Casimir bounds for Fe₆ as a sulfide-bridged prismane

Sites 1, 2, 4, 5 are Fe²⁺ (s = 2); sites 3, 6 are Fe³⁺ (s = 5/2). H = Σ J Sᵢ·Sⱼ over 12 bonds (model values, cm⁻¹):
J = 150 on 1–6, 2–3, 3–4, 5–6
J = 100 on 1–3, 2–6, 3–5, 4–6
J = 50 on 1–2, 1–5, 2–4, 4–5
Bound E₀, the lowest of its 22,500 energies, by splitting H into solvable pieces.

Bounds are rounded outwards (lower ones down, upper ones up). Gaps, the slack and its shares come from the printed numbers.

If H is a sum of pieces, E₀ is at least the sum of their lowest eigenvalues. S(A) sums the spins on the sites A, so S(A)² = Σ s(s+1) + 2Σ Sᵢ·Sⱼ. Two such spins of sizes a and b, coupled to c (written a ⊗ b → c), have S(A)·S(B) = [c(c+1) − a(a+1) − b(b+1)]/2. Images are under the 4 symmetries generated by (1 2)(3 6)(4 5) and (1 4)(2 5)(3 6).

Minimizing each bond, E₀ ≥ −4×50×2×(2 + 1) − 4×100×2×(5/2 + 1) − 4×150×2×(5/2 + 1) = −8200. That would need S₁·S(2,3,5,6) = −2×6 − 2×7 = −26, below its minimum −20.

A star is a site with some of its neighbours. A linear program shares the couplings among stars:
  100 S₃·S(1,2,4,5) ≥ −100×(5/2)×(8 + 1) = −2250; likewise S₆·S(1,2,4,5)
  25 S₁·S(2,5,6) ≥ −25×2×(13/2 + 1) = −375; likewise S₂·S(1,3,4), S₄·S(2,3,5) and S₅·S(1,4,6)
  25 S₃·S(2,4) ≥ −25×(5/2)×(4 + 1) = −312.5; likewise S₆·S(1,5)
Pairs in several pieces get their full J: 2×25 = 50 on 1–2, 1–5; 100 + 2×25 = 150 on 1–6 (and pairs equivalent by symmetry). So E₀ ≥ −2×2250 − 4×375 − 2×312.5 = −6625. No weights do better: ⟨Sᵢ·Sⱼ⟩ = −4.75 on 1–2, 4–5; −5 on 1–3, 2–6, 3–5, 4–6; −4 on 1–5, 2–4; −6.25 on 1–6, 2–3, 3–4, 5–6 obeys all such inequalities at this energy. But it makes S(1,5,6)² = 20.75 + 2×(−4 − 2×6.25) = −12.25, below its minimum 0.75.

Adding triangles:
  75 S₃·S(1,2,4,5) ≥ −75×(5/2)×(8 + 1) = −1687.5; likewise S₆·S(1,2,4,5)
  12.5 S(1,2,3)² ≥ 12.5×(1/2)×(3/2) = 9.375; likewise S(1,2,6)², S(3,4,5)² and S(4,5,6)²
  25 S(1,5,6)² ≥ 25×(1/2)×(3/2) = 18.75; likewise S(2,3,4)²
Pairs in several pieces get their full J: 2×25 = 50 on 1–2; 75 + 25 = 100 on 1–3; 75 + 50 + 25 = 150 on 1–6 (and pairs equivalent by symmetry). Subtract the squares' s(s+1) terms, 100×8.75 + 200×6 = 2075. So E₀ ≥ −2×1687.5 + 4×9.375 + 2×18.75 − 2075 = −5375. Bicliques such as S(1,4)·S(2,3,5,6) gain nothing.

S(A)², S(B)² and S(A)·S(B) commute, so mixed pieces are solvable too, bonded or not:
  100 S₃·S(1,2,4,5) + 12.5 S(1,2,4,5)² is least at 5/2 ⊗ 8 → 11/2: 100×(−22.5) + 12.5×72 = −1350 [2 images]
  50 S₃·S(2,4) ≥ −50×(5/2)×(4 + 1) = −625; likewise S₆·S(1,5)
  −50 S₁·S₄ ≥ −50×2×2 = −200; likewise S₂·S₅
Pairs in several pieces get their full J: 2×25 = 50 on 1–2, 1–5; 2×25 − 50 = 0 on 1–4; 100 + 50 = 150 on 1–6 (and pairs equivalent by symmetry). Subtract the squares' s(s+1) terms, 100×6 = 600. So E₀ ≥ −2×1350 − 2×625 − 2×200 − 600 = −4950.

Any state's mean energy bounds E₀ from above. A collinear state with 3, 6 down frustrates 1–2, 1–5, 2–4, 4–5 and gives −4×750 − 4×500 + 4×200 = −4200. In a coupled state Sᵢ acts as gᵢS(A) (projection theorem), with g = 1 at first. Joining A to B adds the energy K times the product S(A)·S(B), where K = Σ J gᵢgⱼ over the bonds between them:
  Align S(1,2,4,5) to 8: g = 1/4, inner bonds 4×50×4 = 800.
  Align S(3,6) to 5: g = 1/2.
  S(1,2,4,5) with S(3,6), 8 ⊗ 5 → 3: product (12 − 72 − 30)/2 = −45, K = 4×100×(1/4)×(1/2) + 4×150×(1/4)×(1/2) = 125, energy −5625.
So E₀ ≤ 800 − 5625 = −4825, with S = 3.

method | certified E₀ | relative gap to −4845.12
12 bonds | ≥ −8200.0 | 69%
+ 66 stars | ≥ −6625.0 | 37%
+ 8 triangles | ≥ −5375.0 | 11%
+ 30 bicliques | ≥ −5375.0 | 11%
6 pieces as above | ≥ −4950.0 | 2.2%
SDP, ⟨O†O⟩ ≥ 0 for O linear in the spins (6 moments, <0.1 s) | ≥ −6045.7 | 25%
SDP, O quadratic (45 moments, <0.1 s) | ≥ −4845.86 | 0.015%
collinear | ≤ −4200.0 | 13%
coupled | ≤ −4825.0 | 0.42%
diagonalization (blocks ≤ 365, 0.1 s) | −4845.13 to −4845.12 | 0

Uncertified ⟨Sᵢ·Sⱼ⟩, averaged over images, in the ground state (coupled state in brackets): 3.97 (4.00) on 1–2, −5.40 (−5.63) on 1–3, 4.00 (4.00) on 1–5, −5.81 (−5.63) on 1–6. The last split's slack, −4845.12 + 4950 = 104.88, divides among its pieces by how far their means in that state (from unrounded correlations) exceed their minima:
piece | mean | minimum | share with images
50 S₃·S(2,4) | −580.5 | −625 | 85%
100 S₃·S(1,2,4,5) + 12.5 S(1,2,4,5)² | −1343.5 | −1350 | 12%
−50 S₁·S₄ | −198.6 | −200 | 3%

Diagonalization finds S = 3 for the ground state. It puts other total spins, led by 2, above −4618.6, so at least 226.52 cm⁻¹ higher.